Ground-state bootstrap of an anharmonic well in a magnetic field

A spinless particle of unit mass and charge moves in ℝ², with ħ = 1, in a uniform field B = 0.5 across the plane. H = ½(p − A)² + V, with A = ½B(−y, x) and
  V = 0.5x² + 0.5x⁴ + 2y² + y⁴ + 0.1x²y² + xy².
Bound the ground energy E₀ on both sides.

Bounds, including those on V and trial energies, are rounded outwards (lower ones down, upper ones up). Widths and growth factors come from the printed numbers, and keep two significant digits.

Expanded,
  H = 0.5p_x² + 0.5p_y² − 0.25xp_y + 0.25yp_x + 0.5x⁴ + 0.1x²y² + y⁴ + xy² + 0.53125x² + 2.03125y².
Means are averaged over the symmetry y → −y with complex conjugation. The equations of motion are
  i[H, x] = p_x + 0.25y
  i[H, y] = p_y − 0.25x
  i[H, p_x] = 0.25p_y − 2x³ − 0.2xy² − y² − 1.0625x
  i[H, p_y] = −0.25p_x − 0.2x²y − 4y³ − 2xy − 4.0625y
and stationarity gives
  O = y: ⟨p_y⟩ − 0.25⟨x⟩ = 0
  O = p_x: (20⟨p_y⟩ − 160⟨x³⟩ − 16⟨xy²⟩ − 80⟨y²⟩ − 85⟨x⟩)/80 = 0
  O = xy: ⟨xp_y⟩ + ⟨yp_x⟩ − 0.25⟨x²⟩ + 0.25⟨y²⟩ = 0
  O = xp_x: (80⟨p_x²⟩ + 20⟨xp_y⟩ + 20⟨yp_x⟩ − 160⟨x⁴⟩ − 16⟨x²y²⟩ − 80⟨xy²⟩ − 85⟨x²⟩)/80 = 0
  O = yp_y: (80⟨p_y²⟩ − 20⟨xp_y⟩ − 20⟨yp_x⟩ − 16⟨x²y²⟩ − 320⟨y⁴⟩ − 160⟨xy²⟩ − 325⟨y²⟩)/80 = 0
No operator lowers the ground energy, so ⟨O†[H, O]⟩ ≥ 0:
  O = x − iy: −⟨xp_y⟩ + ⟨yp_x⟩ + 0.25⟨x²⟩ + 0.25⟨y²⟩ + 1 ≥ 0
  O = p_x + ip_y: (−20⟨p_x²⟩ − 20⟨p_y²⟩ + 160⟨x³p_y⟩ − 16⟨x²yp_x⟩ + 16⟨xy²p_y⟩ − 320⟨y³p_x⟩ − 160⟨xyp_x⟩ + 80⟨y²p_y⟩ + 85⟨xp_y⟩ − 325⟨yp_x⟩ + 248⟨x²⟩ + 488⟨y²⟩ + 80⟨x⟩ + 205)/80 ≥ 0
  O = p_x − ip_y: (20⟨p_x²⟩ + 20⟨p_y²⟩ − 160⟨x³p_y⟩ + 16⟨x²yp_x⟩ − 16⟨xy²p_y⟩ + 320⟨y³p_x⟩ + 160⟨xyp_x⟩ − 80⟨y²p_y⟩ − 85⟨xp_y⟩ + 325⟨yp_x⟩ + 248⟨x²⟩ + 488⟨y²⟩ + 80⟨x⟩ + 205)/80 ≥ 0
  O = p_x − ix: (−160⟨p_x²⟩ + 40⟨xp_y⟩ − 40⟨yp_x⟩ − 320⟨x⁴⟩ − 32⟨x²y²⟩ − 160⟨xy²⟩ + 310⟨x²⟩ + 16⟨y²⟩ + 165)/160 ≥ 0
  O = p_y − iy: (−160⟨p_y²⟩ + 40⟨xp_y⟩ − 40⟨yp_x⟩ − 32⟨x²y²⟩ − 640⟨y⁴⟩ − 320⟨xy²⟩ + 16⟨x²⟩ + 310⟨y²⟩ + 160⟨x⟩ + 405)/160 ≥ 0
Products of x and p are Weyl-ordered.

The lowest Landau level and V ≥ −0.001, which a sum of squares proves, give E₀ ≥ 0.249. With mixed moments, H equals 1.64 + v†Gv, where the positive pivots of G's Gaussian elimination show that it is a sum of squares:
  v = (p_y, ip_x, y², x², iy, x, 1), G = [0.5, −0.07, 0, 0, −1.1, −0.125, 0; −0.07, 0.5, 0.362, −0.051, 0.125, 0.675, −0.0171; 0, 0.362, 1, 0.05, −0.022, 0.5, −0.21; 0, −0.051, 0.05, 0.5, 0.003, 0, −0.198; −1.1, 0.125, −0.022, 0.003, 2.45125, 0.237, 0.001; −0.125, 0.675, 0.5, 0, 0.237, 0.92725, −0.051; 0, −0.0171, −0.21, −0.198, 0.001, −0.051, 0.135], pivots ≈ 0.50, 0.49, 0.73, 0.48, 0.030, 0.0046, 0.017
So E₀ ≥ 1.64.

By themselves, squares O†O with O above weight 2 add nothing, since their leading terms can't cancel. They count in the rows that impose both ⟨O†O⟩ ≥ 0 and ⟨O†[H, O]⟩ ≥ 0. The weights are 1 for x and y and 2 for each momentum. The table has the least and greatest ⟨H⟩ that the constraints allow, for all O up to a weight, from exactly checked semidefinite duals. The width between them is relative to E₀ − min V ≈ 1.85.

constraints | free moments | lower | upper | width | seconds
squares only | 16 | 1.66 | none | — | 0.02
both, weight 2 | 13 | 1.66 | 2.19 | 0.29 | 0.04
both, weight 3 | 27 | 1.8475 | 1.862 | 0.0078 | 0.09
both, weight 4 | 43 | 1.8486436 | 1.84877 | 6.8×10⁻⁵ | 0.4
both, weight 5 | 70 | 1.84864731 | 1.84864740 | 4.9×10⁻⁸ | 2

A trial state with 46 oscillator states a mode gives E₀ ≤ 1.84864732. With constraints left out at weight 3, each bound's distance from the opposite end of the best interval, [1.84864731, 1.84864732], grows by the factor in brackets:

restriction | lower | upper
momenta appear in no product | 1.8441 (×4.0) | 2.15 (×23)
no O above weight 2 mixes variables | 1.8390 (×8.4) | 1.867 (×1.4)
⟨O†[H, O]⟩ ≥ 0 only to weight 2, stationarity kept | 1.66 (×160) | 2.19 (×26)
⟨O†O⟩ only to weight 2 | 1.66 (×160) | 2.18 (×25)

With ⟨H⟩ at most the trial state's energy, the constraints bound other means, beside uncertified values.

mean of | certified at weight 3 | an optimum with squares only
L = xp_y − yp_x | [0.0065, 0.0082] | 0.0098
x² + y² | [0.5080, 0.5112] | 0.60
x | [−0.0787, −0.0710] | −0.069
x² − y² | [0.1056, 0.1094] | 0.15
(x² + y²)² | [0.5023, 0.5095] | 0.36

The trial states (x + iy)ᵐ exp(−(x² + y²)/4v) have energies
  m = 0: 0.25/v + 2.5625v + 4.6v² ≤ 1.920 at v = 0.23
  m = 1: 0.5/v − 0.25 + 5.125v + 13.8v² ≤ 3.816 at v = 0.21
At B = 0, weight 3 and a trial state put the ground energy in [1.8323, 1.8336], so the diamagnetic shift is in [0.01504, 0.01635]. In other fields, at weight 3:

B | E₀ | ⟨xp_y − yp_x⟩
0.25 | [1.836, 1.851] | [0.0003, 0.0074]
0.75 | [1.866, 1.880] | [0.0077, 0.0151]
1 | [1.892, 1.906] | [0.0112, 0.0189]